Classical Heisenberg spins on the ABC-stacked triangular lattice, with J₁, J₂, J₃, J₅ and J₆

The infinite ABC-stacked triangular lattice consists of the integer points (x, y, z) with x − y ≡ z mod 3, with metric R² = x² + xy + y² + 4z². Each site has a classical unit vector S in three dimensions, and H = Σ J Sᵢ·Sⱼ, counting each pair once, with couplings labelled by symmetry class.

class | R² | example | pairs per site
1 | 3 | (0,0,0) to (1,1,0) | 3
2 | 5 | (0,0,0) to (1,0,1) | 3
3 | 8 | (0,0,0) to (0,2,1) | 3
5 | 11 | (0,0,0) to (2,1,1) | 6
6 | 12 | (0,0,0) to (2,2,0) | 3

Bound the ground-state energy per site, E₀, for (J₁, J₂, J₃, J₅, J₆) = (−4, 2, 3, −1, 4), (12, 3, 9, −1, 4), (−2, 2, −1, 1, 1) and (6, −2, −1, 3, −3).

Decimal bounds are rounded outwards (lower ones down, upper ones up). The field that saturates the spins is rounded up, and gaps come from the printed bounds.

The Luttinger–Tisza method relaxes |S| = 1 on every site to ⟨|S|²⟩ = 1 on average. The energy is then a quadratic form in Fourier modes, so E₀ ≥ min λ(k), where λ is Λ = ½ Σ J e^(ik·r), summed over the separations r. Here k·r = ux + vy + wz.
Λ = J₁(cos(2u−v) + cos(u+v) + cos(u−2v)) + J₂(cos(u+w) + cos(u−v−w) + cos(v−w)) + J₃(cos(2u−w) + cos(2u−2v+w) + cos(2v+w)) + J₅(cos(3u−v+w) + cos(3u−2v−w) + cos(2u+v+w) + cos(2u−3v−w) + cos(u+2v−w) + cos(u−3v+w)) + J₆(cos(4u−2v) + cos(2u+2v) + cos(2u−4v))

Symmetric points of the zone give:
k₁ = (0°, 0°, 0°): 3J₁ + 3J₂ + 3J₃ + 6J₅ + 3J₆
k₂ = (0°, 0°, 180°): 3J₁ − 3J₂ − 3J₃ − 6J₅ + 3J₆
k₃ = (−60°, 60°, 60°): J₂ + 2J₅ + 3J₆ − J₁ − 3J₃
k₄ = (60°, −60°, 120°): 3J₃ + 3J₆ − J₁ − J₂ − 2J₅

For (−4, 2, 3, −1, 4), in terms of each class's mean C = ⟨Sᵢ·Sⱼ⟩, the energy per site is E = −12C₁ + 6C₂ + 9C₃ − 6C₅ + 12C₆ ≥ −45. A squared sum of the spins a, b, c, … of a cluster is never negative, and averaging it over the cluster's symmetry images constrains these means. Brackets give the classes of its pairs. Elaborate squares can do better than simple ones, but are listed only where they match the best bound from λ.
On the tetrahedron a (0,0,0), b (1,1,0), c (2,1,1), d (0,2,1) [ab, cd in class 1; bc, bd in 2; ad in 3; ac in 5], L₁ = ⟨|2b + c + d − a|²⟩ = 7 − 2C₁ + 8C₂ − 2C₃ − 2C₅ ≥ 0.
On the tetrahedron a (1,−2,0), b (3,0,0), c (−1,2,0), d (1,0,1) [ad, bd, cd in 3; ab, ac, bc in 6], ⟨|a + b + c + d|²⟩ = 4 + 6C₃ + 6C₆, so L₂ = 2 + 3C₃ + 3C₆ ≥ 0.
On the rectangle a (2,−1,0), b (0,0,0), c (2,1,1), d (0,2,1) [ab, cd in 1; ac, bd in 3; ad, bc in 5], ⟨|a − b + c − d|²⟩ = 4 − 4C₁ + 4C₃ − 4C₅, so L₃ = 1 − C₁ + C₃ − C₅ ≥ 0.
On a (1,−2,0), b (0,0,0), c (−1,2,0), d (2,1,1), e (0,2,1) [ab, bc, de in 1; ce in 2; be in 3; bd, cd in 5; ac in 6; ad, ae in a further class 7, with R² = 17], ⟨|a − b + 2c − d + e|²⟩ = 8 − 8C₁ + 4C₂ − 2C₃ − 2C₅ + 4C₆, so L₄ = 4 − 4C₁ + 2C₂ − C₃ − C₅ + 2C₆ ≥ 0. So E + 223/12 = (1/4)L₁ + (8/3)L₂ + (7/2)L₃ + 2L₄ ≥ 0.
In floating point, λ = 9, −9, 7, 25 at the symmetric points. A numerical search suggests the line k = (q, 0, 180°). Along it, with t = cos q, λ = 32t⁴ + 8t³ − 32t² − 16t − 1, which is least at t = 0.7308. The least found is −17.5333, at k = (43°, 0°, 180°). A grid of N steps along each reciprocal period misses at most B(2π/N)²/8, where B sums bounds on Λ's second derivatives in those phases. With B = 143, the grids N = 8, 64, 8192 (refined only where needed, in interval arithmetic) have the least λ = −17.4853, −17.5193, −17.53328, and so prove E₀ ≥ −28.6, −17.70, −17.5333, in 0.3 s.
Coplanar spins at azimuth k·r on the site at r, with k = (43°, 0°, 180°), all at polar angle 90° (as whenever none is given), have C = (0.510821, −0.820902, −0.379838, −0.057263, −0.283585) and E ≤ −17.5332. So −17.5333 ≤ E₀ ≤ −17.5332. Relative to the size of the upper bound, the gaps were 157% (bonds), 6.0% (squares) and 0.00057% (Luttinger–Tisza, all from the grid and rounding). The lower bound used only ⟨|S|²⟩ = 1, so it holds for every mode. The uniform mode has eigenvalue 9, so at magnetization M, E ≥ −17.5333 + 26.5333M², and a field h ≥ 53.07, which adds −hM, saturates the spins.

For (12, 3, 9, −1, 4), E = 36C₁ + 9C₂ + 27C₃ − 6C₅ + 12C₆ ≥ −90.
On the tetrahedron a (2,−1,0), b (0,0,0), c (1,1,0), d (1,0,1) [ab, ac, bc in 1; ad, bd, cd in 2], ⟨|a + b + c − d|²⟩ = 4 + 6C₁ − 6C₂, so L₅ = 2 + 3C₁ − 3C₂ ≥ 0.
On the octahedron a (0,0,0), b (1,1,0), c (−1,2,0), d (1,0,1), e (−1,1,1), f (0,2,1) [ab, ac, bc, de, df, ef in 1; ad, ae, bd, bf, ce, cf in 2; af, be, cd in 3], ⟨|a + b + c + d + e + f|²⟩ = 6 + 12C₁ + 12C₂ + 6C₃, so L₆ = 1 + 2C₁ + 2C₂ + C₃ ≥ 0.
On the sites of L₂, L₇ = ⟨|a + b + c + 2d|²⟩ = 7 + 12C₃ + 6C₆ ≥ 0.
On the tetrahedron a (0,0,0), b (1,1,0), c (−1,2,0), d (0,−1,1) [ab, ac, bc in 1; ad in 2; bd, cd in 5], ⟨|a + b + c − d|²⟩ = 4 + 6C₁ − 2C₂ − 4C₅, so L₈ = 2 + 3C₁ − C₂ − 2C₅ ≥ 0. So E + 251/8 = (9/4)L₂ + (5/2)L₅ + (39/4)L₆ + (7/8)L₇ + 3L₈ ≥ 0.
Here λ = 78, 18, −26, 26 at the symmetric points. The least found is −29.5641, at k = (120°, 24.5°, 60°). With B = 234, the grids N = 8, 64, 8192 have the least λ = −28.7279, −29.5369, −29.56407, and so prove E₀ ≥ −46.8, −29.82, −29.5641, in 0.2 s.
Coplanar spins with k = (120°, 24.5°, 60°) have C = (−0.43422, 0.20941, −0.55038, 0.06818, −0.04562) and E ≤ −29.5640. So −29.5641 ≤ E₀ ≤ −29.5640. The gaps were 204% (bonds), 6.1% (squares) and 0.00034% (Luttinger–Tisza, all from the grid and rounding).

For (−2, 2, −1, 1, 1), E = −6C₁ + 6C₂ − 3C₃ + 6C₅ + 3C₆ ≥ −24.
On (0,0,0), (1,1,0), (2,2,0) [ab, bc in 1; ac in 6], ⟨|a − 2b + c|²⟩ = 6 − 8C₁ + 2C₆, so L₉ = 3 − 4C₁ + C₆ ≥ 0.
On (0,0,0), (2,2,0), (1,0,1) [ac in 2; bc in 5; ab in 6], ⟨|a + b + 2c|²⟩ = 6 + 4C₂ + 4C₅ + 2C₆, so L₁₀ = 3 + 2C₂ + 2C₅ + C₆ ≥ 0.
On (−2,1,0), (0,3,0), (1,0,1) [ac, bc in 5; ab in 6], ⟨|a + b + 2c|²⟩ = 6 + 8C₅ + 2C₆, so L₁₁ = 3 + 4C₅ + C₆ ≥ 0.
On the rectangle a (0,0,0), b (1,1,0), c (−1,1,1), d (0,2,1) [ab, cd in 1; ac, bd in 2; ad, bc in 3], ⟨|a − b + c − d|²⟩ = 4 − 4C₁ + 4C₂ − 4C₃, so L₁₂ = 1 − C₁ + C₂ − C₃ ≥ 0. So E + 12 = (3/4)L₉ + (3/2)L₁₀ + (3/4)L₁₁ + 3L₁₂ ≥ 0.
Here λ = 6, −12, 12, −2 at the symmetric points. The least found is −12, at k₂.
Collinear spins with k = (0°, 0°, 180°) have C = (1, −1, −1, −1, 1) and E = −12. So E₀ = −12. The gaps were 100% (bonds) and 0 (squares).

For (6, −2, −1, 3, −3), E = 18C₁ − 6C₂ − 3C₃ + 18C₅ − 9C₆ ≥ −54.
On the sites of L₈, ⟨|a + b + c + d|²⟩ = 4 + 6C₁ + 2C₂ + 4C₅, so L₁₃ = 2 + 3C₁ + C₂ + 2C₅ ≥ 0.
On the tetrahedron a (4,−2,0), b (0,0,0), c (2,2,0), d (1,0,1) [bd in 2; ad, cd in 5; ab, ac, bc in 6], L₁₄ = ⟨|a − 2b + c + d|²⟩ = 7 − 4C₂ + 4C₅ − 6C₆ ≥ 0.
On the sites of L₆, ⟨|d + e + f − a − b − c|²⟩ = 6 + 12C₁ − 12C₂ − 6C₃, so L₁₅ = 1 + 2C₁ − 2C₂ − C₃ ≥ 0.
On the tetrahedron a (0,0,0), b (−1,2,0), c (0,−1,1), d (2,1,1) [ab in 1; ac in 2; ad, bc, bd in 5; cd in 6], L₁₆ = ⟨|a + b − c + 2d|²⟩ = 7 + 2C₁ − 2C₂ + 6C₅ − 4C₆ ≥ 0.
On the sites of L₃, ⟨|b + c − a − d|²⟩ = 4 − 4C₁ − 4C₃ + 4C₅, so L₁₇ = 1 − C₁ − C₃ + C₅ ≥ 0. So E + 143/6 = 4L₁₃ + (5/6)L₁₄ + (7/3)L₁₅ + L₁₆ + (2/3)L₁₇ ≥ 0.
Here λ = 18, 0, −8, −22 at the symmetric points. The least found is −22.0279, at k = (56.7°, −56.7°, 95.3°). With B = 169, the grids N = 8, 64, 8192 have the least λ = −22, −22.0203, −22.02788, and so prove E₀ ≥ −35.1, −22.23, −22.0279, in 0.2 s.
Coplanar spins with k = (56.7°, −56.7°, 95.3°) have C = (−0.323406, −0.271793, 0.896705, −0.361213, 0.960587) and E ≤ −22.0277. So −22.0279 ≤ E₀ ≤ −22.0277. The gaps were 145% (bonds), 8.2% (squares) and 0.00091% (Luttinger–Tisza, all from the grid and rounding).